Random isotopes in a harmonic square brush: the zero-point energy

Atoms of mass 1 on the infinite square brush (a square lattice of A sites, each with one B site hanging from it) have one displacement x each. An A site (1/2 of all) has 4 square bonds and 1 pendant bond, and a B site has 1 pendant bond. A bond costs ½K(x_i − x_j)², with K = 1 (square) and 1 (pendant). Independently, with probability 1/2, each B atom has its mass multiplied by 9.
Bound the quantum ground-state energy per atom, e, with ħ = 1.

Bounds and ranges, including those in percent, are rounded outwards (lower ends down, upper ends up). Gaps and other percentages come from the printed bounds.

Let ξ = 1 or 1/9 be the factor on a B atom's inverse mass, so that ξ_k = ⟨ξᵏ⟩ = 5/9, 41/81, 365/729, 3281/6561, 29525/59049. With D the force-constant matrix in mass-weighted coordinates, e = ½ tr √D per atom. This is 0.7724716 to 0.7725031 if every ξ = 1, and 0.6191585 to 0.6192252 if every ξ = 1/9. It is jointly concave in the ξ's and, as a trace norm, jointly convex in their square roots. By Jensen's inequality, the uniform crystal with ξ = 5/9 gives e ≤ 0.713135, and that with ξ = 4/9 = ⟨√ξ⟩² gives e ≥ 0.694922. With Φ the force constants, D has the spectrum of D′ = √Φ M⁻¹ √Φ, which is linear in the ξ's. Raising one ξ lowers D′^(−1/2), and with it the slope of e in any other, so e is also concave in the probability. Two pure domains thus give e ≥ 1/2 × 0.7724716 + 1/2 × 0.6191585 ≥ 0.695815.

At most μ₀ = 1 mode per atom can have ω > 0. The moments μ_k = tr Dᵏ per atom are sums over closed walks on the atoms. Staying has the weight 5/m on A and 1/m on B, and stepping along a bond −K/m. Using one B atom j times brings a factor ξ_j:
μ₁ = 5/2 + ½ξ₁ = 25/9
μ₂ = 29/2 + ξ₁ + ½ξ₂ = 1240/81
μ₃ = 185/2 + (15/2)ξ₁ + (3/2)ξ₂ + ½ξ₃ = 71206/729
μ₄ = 1261/2 + 58ξ₁ + 11ξ₂ + 2ξ₃ + ½ξ₄ = 4392862/6561
μ₅ = 9025/2 + (925/2)ξ₁ + 85ξ₂ + 15ξ₃ + (5/2)ξ₄ + ½ξ₅ ≈ 4821.480

Now 2e sums ω over the modes, and μ_k sums ω²ᵏ. By Hölder's inequality, e ≤ ½√(μ₀μ₁) ≤ 0.8334 and e ≥ ½√(μ₁³/μ₂) ≥ 0.5916. Polynomials that are nonnegative for ω ≥ 0 and have no odd power beyond ω, summed over the modes, do better:
(ω − 1)²(ω − 2.5)²(ω² + 7ω + 14.75) = ω⁶ − 17ω⁴ + 138.1875ω² − 214.375ω + 92.1875 ≥ 0, so 428.75e ≤ 92.1875μ₀ + 138.1875μ₁ − 17μ₂ + μ₃, or e ≤ 0.7312.
ω(ω − 2)²(ω − 2.5)²(404ω³ + 3636ω² + 11821ω + 14580) = 404ω⁸ − 8682ω⁶ + 72845.25ω⁴ − 360575ω² + 364500ω ≥ 0, so 729000e ≥ 360575μ₁ − 72845.25μ₂ + 8682μ₃ − 404μ₄, or e ≥ 0.6364.

Such polynomials with n double roots need the moments up to μ_2n, and the best roots are Gauss nodes. The moments are exact, from an expansion in the fluctuations of ξ with the listed number of terms.
n | μ_2n/μ_(2n−1) | terms | e ≥ | e ≤ | gap/upper bound | seconds from n − 1 to n
2 | 6.85 | 59 | 0.641 | 0.730 | 12% | 0.003
3 | 7.47 | 155 | 0.666 | 0.710 | 6.2% | 0.003
4 | 7.86 | 363 | 0.6771 | 0.7039 | 3.8% | 0.004
5 | 8.11 | 859 | 0.6816 | 0.7004 | 2.7% | 0.006
6 | 8.28 | 2022 | 0.6841 | 0.6980 | 2.0% | 0.01
8 | 8.49 | 10416 | 0.6908 | 0.6964 | 0.80% | 0.04
10 | 8.61 | 51497 | 0.69415 | 0.69621 | 0.30% | 0.2
12 | 8.69 | 248425 | 0.69514 | 0.69611 | 0.14% | 1
14 | 8.74 | 1178707 | 0.69555 | 0.69608 | 0.076% | 6
15 | 8.76 | 2554934 | 0.695608 | 0.696051 | 0.064% | 14
The moments haven't caught up with the lower bound from uniform crystals, and 0.695815 ≤ e ≤ 0.696051.

The random mixture lies at most 0.034% above two pure domains. At other probabilities, with n = 14 or the domains for the lower bound:
probability | μ₁ | μ₂ | e ≥ | e ≤ | excess over domains
0.1 | 133/45 | 6424/405 | 0.757140 (domains) | 0.757264 | at most 0.017%
0.25 | 26/9 | 1268/81 | 0.734143 (domains) | 0.734335 | at most 0.027%
0.75 | 8/3 | 404/27 | 0.657486 (domains) | 0.657749 | at most 0.040%
0.9 | 2.6 | 664/45 | 0.634489 (domains) | 0.634694 | at most 0.033%